The order of the low levels of LiH₄⁵⁺ (trigonal bipyramid, R = 2.5 bohr)

Two electrons move in the continuum around fixed nuclei: Li and H(1) are the poles of a trigonal bipyramid with every edge R, and H(2), H(3) and H(4) go round its equator, where R = 2.5. In atomic units Ĥ = h₁ + h₂ + 1/r₁₂, with h = −∇²/2 − 3/r_Li − 1/r_H(1) − 1/r_H(2) − 1/r_H(3) − 1/r_H(4). Energies omit the nuclear repulsion, 6·1/2.5 + 3·3/2.5 + 3/4.082 ≈ 6.735. The point group is C3v, with Li at (0, 0, 1.46), H(1) at (0, 0, −2.62) and H(2) at (1.44, 0, −0.58) and the others placed by symmetry. Levels are numbered 1¹A₁, 2¹A₁, … in each sector. How much of their order can be proved?

Bounds are rounded outwards (lower ones down, upper ones up). Gaps come from the printed numbers.

The states of h below −1.24 are counted by the eigenvalues above 1 of its Birman–Schwinger kernel. Expanding that in 1925 Sturmians, with a bound on the rest, shows that eigenvalue number 25 is at most 0.984, so there are only 24: 9×a₁ + 7×e + a₂. Gaussian orbitals |i⟩ approximate those, and 4×a₁ + 2×e more allow for correlation. Bounds on their residuals prove h ≥ Σ eᵢ|i⟩⟨i| − 1.24(1 − P), where P projects on all 32. These are the main ones used below, with their radius about the centre of charge, their mean inverse distance from each kind of centre (which shows where they sit) and their e:

orbital | √⟨r²⟩ | ⟨1/r_Li⟩ | ⟨1/r_H(1)⟩ | ⟨1/r_H(2)⟩ | e
1a₁ | 1.54 | 2.99 | 0.25 | 0.40 | −5.953
2a₁ | 1.49 | 0.59 | 0.42 | 0.67 | −3.285
1e | 1.84 | 0.57 | 0.33 | 0.60 | −2.756
3a₁ | 2.23 | 0.51 | 0.82 | 0.48 | −2.503
2e | 2.2 | 0.66 | 0.32 | 0.52 | −2.259
4a₁ | 2.6 | 0.79 | 0.22 | 0.34 | −2.255

Without repulsion a configuration has its bare energy, the sum of its e. A state with an electron outside P is only known to lie above −5.953 − 1.24 = −7.193, a ceiling on every bound from these orbitals. Bazley's projection restores part of the repulsion: by Cauchy–Schwarz, 1/r₁₂ is at least the operator that is (Q r₁₂ Q)⁻¹ on a set Q of configurations and 0 elsewhere, so that replacement lowers every level. Here Q holds all 1024 products, and the true Ĥ in the same space gives upper bounds (24 s). Each gap is relative to the level's distance below the one-electron ion at −5.951.

level | leading configuration (uncertified) | its bare energy | lower | upper | gap
1¹A₁ | (1a₁)² 96% | −5.953 − 5.953 = −11.906 | −10.344 | −10.179 | 3.9%
1³A₁ | 1a₁ 2a₁ 96% | −5.953 − 3.285 = −9.238 | −8.755 | −8.747 | 0.29%
2¹A₁ | 1a₁ 2a₁ 92% | −5.953 − 3.285 = −9.238 | −8.724 | −8.705 | 0.69%
1³E | 1a₁ 1e 92% | −5.953 − 2.756 = −8.709 | −8.228 | −8.216 | 0.53%
1¹E | 1a₁ 1e 89% | −5.953 − 2.756 = −8.709 | −8.219 | −8.204 | 0.67%
2³A₁ | 1a₁ 3a₁ 88% | −5.953 − 2.503 = −8.456 | −8.066 | −8.054 | 0.57%
3¹A₁ | 1a₁ 3a₁ 80% | −5.953 − 2.503 = −8.456 | −8.040 | −8.017 | 1.1%
2³E | 1a₁ 2e 86% | −5.953 − 2.259 = −8.212 | −7.648 | −7.626 | 1.3%
3³A₁ | 1a₁ 4a₁ 86% | −5.953 − 2.255 = −8.208 | −7.632 | −7.614 | 1.1%
2¹E | 1a₁ 2e 78% | −5.953 − 2.259 = −8.212 | −7.608 | −7.571 | 2.3%
4¹A₁ | 1a₁ 4a₁ 71% | −5.953 − 2.255 = −8.208 | −7.594 | −7.563 | 1.9%

The same calculation puts every other level at −7.485 or above, so exactly 4·1 + 2·2 + 3·3 + 2·6 = 29 states lie lower, counting each level's spin and spatial degeneracy. The proved order is 1¹A₁ < 1³A₁ < 2¹A₁ < {1³E, 1¹E} < 2³A₁ < 3¹A₁ < {2³E, 3³A₁} < {2¹E, 4¹A₁}, with overlapping enclosures in braces.

Separate Temple–Lehmann bounds with correlated Gaussians narrow 1¹A₁ to [−10.1925061, −10.1924746], 1³A₁ to [−8.7481328, −8.7480617], 2¹A₁ to [−8.70805, −8.70777] and 1³E to [−8.21929, −8.21782].

Where one configuration makes up at least half of both a triplet and a singlet of the same symmetry, the best of these enclosures test Hund's rule. The means are those of the pure configuration in each spin:

configuration | levels | ⟨r₁₂⟩ | ⟨1/r₁₂⟩ | singlet − triplet | lower level
1a₁ 2a₁ | 1³A₁, 2¹A₁ | 2.21, 2.17 | 0.523, 0.589 | [0.0400117, 0.0403628] | triplet
1a₁ 1e | 1³E, 1¹E | 2.17, 2.13 | 0.545, 0.593 | [−0.00118, 0.01529] | undecided
1a₁ 3a₁ | 2³A₁, 3¹A₁ | 3.03, 2.99 | 0.438, 0.506 | [0.014, 0.049] | triplet
1a₁ 2e | 2³E, 2¹E | 2.19, 2.12 | 0.593, 0.680 | [0.018, 0.077] | triplet
1a₁ 4a₁ | 3³A₁, 4¹A₁ | 1.86, 1.80 | 0.648, 0.773 | [0.020, 0.069] | triplet